Building the Kantorovich potential of three electrons on 9 sites of a square lattice

A finite lattice model has three electrons, at most one per site. The sites are A (0,0), B (1,0), C (2,0), D (3,0), E (0,1), F (1,1), G (2,1), H (3,1), J (1,2):

  A B C D
  E F G H
    J

The Coulomb pair energy 120/r is rounded to w = 120, 85, 60, 54, 42, 40, 38 at squared distances r² = 1, 2, 4, 5, 8, 9, 10. The mean occupations are ρ = A 0.45, B 0.45, C 0.45, D 0.35, E 0.25, F 0.3, G 0.15, H 0.35, J 0.25. A plan is a mixture of configurations (lists of occupied sites) with these means, and V is the least mean repulsion of any plan. No quantum state with these occupations has less.

The pair energies are
    B   C   D   E   F   G   H   J
A 120  60  40 120  85  54  38  54
B     120  60  85 120  85  54  60
C         120  54  85 120  85  54
D              38  54  85 120  42
E                 120  60  40  85
F                     120  60 120
G                         120  85
H                              54

Given any potential u on the sites, call a configuration's repulsion minus its sum of u its net energy. If c is the lowest of the 84 net energies, averaging gives V ≥ c + Σ u_i ρ_i. Start from the Fermi–Amaldi potential, 2/3 of Σ_{j≠i} w_ij ρ_j, rounded: u = A 124, B 155, C 149, D 127, E 140, F 166, G 174, H 121, J 119. The lowest is DEG, with c = 183 − 127 − 140 − 174 = −258, so V ≥ −258 + 420.05 = 162.05.

If every lowest configuration has at most k electrons in a set S, but ρ(S) > k, raising u on S by δ gains δ(ρ(S) − k), until a fuller configuration ties. Each step scans many sets for an S with a large gain. It lists the configurations that are lowest, then one that ties with them soonest and its present net energy.
1. S = BCF has ρ = 1.2 but gets none from DEG. BDE has 1 there, at 183 − 155 − 127 − 140 = −239, so δ = 19. Now u = (124, 174, 168, 127, 140, 185, 174, 121, 119), c = −258, V ≥ 184.85.
2. S = ABCFGHJ has ρ = 2.4 but gets at most 2 from BDE, BDJ, BEG, DEG. ACF has 3 there, at 230 − 124 − 168 − 185 = −247, so δ = 11. Now u = (135, 185, 179, 127, 140, 196, 185, 132, 130), c = −280, V ≥ 189.25.
3. S = ABCDGH has ρ = 2.2 but gets 2 from ACF, AFH, BDJ, BEG. ADG has 3 there, at 179 − 135 − 127 − 185 = −268, so δ = 12. Now u = (147, 197, 191, 139, 140, 196, 197, 144, 130), c = −304, V ≥ 191.65.
4. S = CDEH has ρ = 1.4 but gets 1 from ACF, ADG, AFH, BDJ, BEG. BEH has 2 there, at 179 − 197 − 140 − 144 = −302, so δ = 2. Now u = (147, 197, 193, 141, 142, 196, 197, 146, 130), c = −306, V ≥ 192.45.
5. S = ACDEHJ has ρ = 2.1 but gets at most 2 from ACF, ADG, AFH, BDJ, BEG, BEH. ACH has 3 there, at 183 − 147 − 193 − 146 = −303, so δ = 3. Now u = (150, 197, 196, 144, 145, 196, 197, 149, 133), c = −312, V ≥ 192.75.
6. S = BCG has ρ = 1.05 but gets at most 1 from ACF, ACH, ADG, AFH, BDJ, BEH. ACG has 2 there, at 234 − 150 − 196 − 197 = −309, so δ = 3. Now u = (150, 200, 199, 144, 145, 196, 200, 149, 133), c = −315, V ≥ 192.9.
7. S = CDEFGHJ has ρ = 2.1 but gets 2 from ACF, ACG, ACH, ADG, BDJ, BEG, BEH. CEH has 3 there, at 179 − 199 − 145 − 149 = −314, so δ = 1. Now u = (150, 200, 200, 145, 146, 197, 201, 150, 134), c = −317, V ≥ 193.

The lowest configurations can now be mixed into ρ, and such a plan attains the bound:
probability | configuration | repulsion | sum of u
0.25 | ACF | 60 + 85 + 85 = 230 | 547
0.25 | BDJ | 60 + 60 + 42 = 162 | 479
0.2 | BEH | 85 + 54 + 40 = 179 | 496
0.1 | ADG | 40 + 54 + 85 = 179 | 496
0.05 | ACG | 60 + 54 + 120 = 234 | 551
0.05 | ACH | 60 + 38 + 85 = 183 | 500
0.05 | CEH | 54 + 85 + 40 = 179 | 496
0.05 | CFH | 85 + 85 + 60 = 230 | 547
Hence V = 0.25·230 + 0.25·162 + 0.2·179 + 0.1·179 + 0.05·234 + 0.05·183 + 0.05·179 + 0.05·230 = 193, which is 121.76 below the mean field, Σ_{i<j} w_ij ρ_i ρ_j ≈ 314.76. Relative to that 121.76, the gap was 25% initially, 3.1% after step 2, 0.45% after step 4 and 0.082% after step 6.

An error in the potential leaves the bound valid, at this price:
change | a lowest configuration | change in c | change in Σ u_i ρ_i | loss
u_A + 5 | ACF | −5 | 2.25 | 2.75
u_A − 5 | BDJ | 0 | −2.25 | 2.25
u_C + 5 | ACF | −5 | 2.25 | 2.75
u_C − 5 | ADG | 0 | −2.25 | 2.25
u_H + 5 | ACH | −5 | 1.75 | 3.25
u_H − 5 | ACF | 0 | −1.75 | 1.75
u_E + 5 | BEG | −5 | 1.25 | 3.75
u_E − 5 | ACF | 0 | −1.25 | 1.25